The low levels of LiHe₂H₇¹³⁺ as a centred heptagonal bipyramid

Nucleus 1 (charge 3) is at (0,0,0); nuclei 2–8 (charge 1) are at height z = 0, 2.5 from the z axis, at azimuths 0°, 360/7°, …, 2160/7°; nucleus 9 (charge 2) is at (0,0,2); nucleus 10 (charge 2) is at (0,0,−2). They are held fixed. An electron in ℝ³, at distances r₁, …, r₁₀ from them, has H = −½Δ − 3/r₁ − 1/r₂ − … − 1/r₈ − 2/r₉ − 2/r₁₀ in atomic units. Which levels lie below −5.28125, and in what order?

Bounds are rounded outwards (lower ones down, upper ones up). Gaps come from the printed bounds.

The point group D₇h makes the sites within {2–8} and {9,10} equivalent. Its 10 symmetry sectors are named here by a function that belongs to each, about the centroid, (s) being the invariant one and φ the azimuth; (x,y), (xy), (xz), (xyz), (cos 3φ) and (z cos 3φ) are 2-fold. The second level of (s) is called 2(s). One s orbital on each of the 10 sites spans 3×(s), (x,y), (z), (xy) and (cos 3φ), and the 30 p orbitals span 2×(s), 4×(x,y), 3×(z), 2×(xy), 2×(xz), (xyz), 2×(cos 3φ), (z cos 3φ) and (sin 7φ).

The table gives the distances Rᵢⱼ and, from their unrounded values, the potential of the other charges Zⱼ and ⟨H⟩ (rounded up) in each nucleus's own 1s orbital.
site | to 1 | to 2–8 | to 9,10 | Σ Zⱼ/Rᵢⱼ | 1s energy
1 | – | 2.5 (×7) | 2 (×2) | 4.80 | −9.29
2 | 2.5 | 2.17 (×2), 3.91 (×2), 4.87 (×2) | 3.20 (×2) | 4.29 | −4.71
9 | 2 | 3.20 (×7) | 4 | 4.19 | −6.18

By Birman–Schwinger, the levels below −(3.25)²/2 are as many as the eigenvalues above 3.25 of Σ ZᵢPᵢₙ/n, where Zᵢ is site i's charge and Pᵢₙ projects on its shell n of Sturmians (hydrogen orbitals with exponent 3.25) in the inner product of −½Δ + 5.28125. Past shell N, replacing 1/n by 0 can only lower that count, and by 1/(N+1) only raise it. The larger count is finite once 14/(N+1) < 3.25, from N = 4 on. Interval arithmetic gives these numbers of levels in each sector, and of states in all:
N | (s) | (x,y) | (z) | others | states | time
2 | ≥0 | ≥0 | ≥0 | ≥0 | ≥0 | 20 ms
3 | ≥0 | ≥0 | ≥0 | ≥0 | ≥0 | 20 ms
4 | 1–7 | 0–4 | 0–4 | 0–5 | 1–29 | 90 ms
6 | 1–3 | 0–1 | 1–2 | 0 | 2–7 | 0.1 s
8 | 2–3 | 1 | 1–2 | 0 | 5–7 | 0.2 s
12 | 3 | 1 | 1 | 0 | 6 | 1.1 s
So exactly 6 states, not counting spin, lie below −5.28125.

Moving the exponent from 3.25 until a count changes encloses each level E.
level | N=4 (0.2 s) | N=8 (0.3 s) | N=15 (2.5 s) | functions | last gap/(−E)
1(s) | [−13.6, −5.8] | [−9.86, −8.68] | [−9.39, −9.18] | 614 | 2%
2(s) | [−9.71, −3.60] | [−6.62, −5.87] | [−6.34, −6.22] | 614 | 2%
3(s) | [−7.33, −3.17] | [−5.71, −5.15] | [−5.482, −5.416] | 614 | 1%
1(x,y) | [−7.00, −3.77] | [−5.788, −5.688] | [−5.7693, −5.7643] | 960 | 0.09%
1(z) | [−9.71, −3.91] | [−6.68, −6.20] | [−6.462, −6.400] | 537 | 1%
Of 7 pairs of levels in different sectors, these columns order 0, 5 and 7. N = 15 proves 1(s) < 1(z) < 2(s) < 1(x,y) < 3(s). For the ground level, the first table's −9.29 is a better ceiling.

The first excitation, to 1(z), costs between 2.82 and 2.99.

With all lengths times 0.5, N = 15 gives 1(s) in [−14.114, −14.070], 1(z) in [−10.407, −10.386], 2(s) in [−9.198, −9.143], 1(x,y) in [−9.5931, −9.5902] and 3(s) in [−8.407, −8.383]. So on the way 2(s) crosses 1(x,y).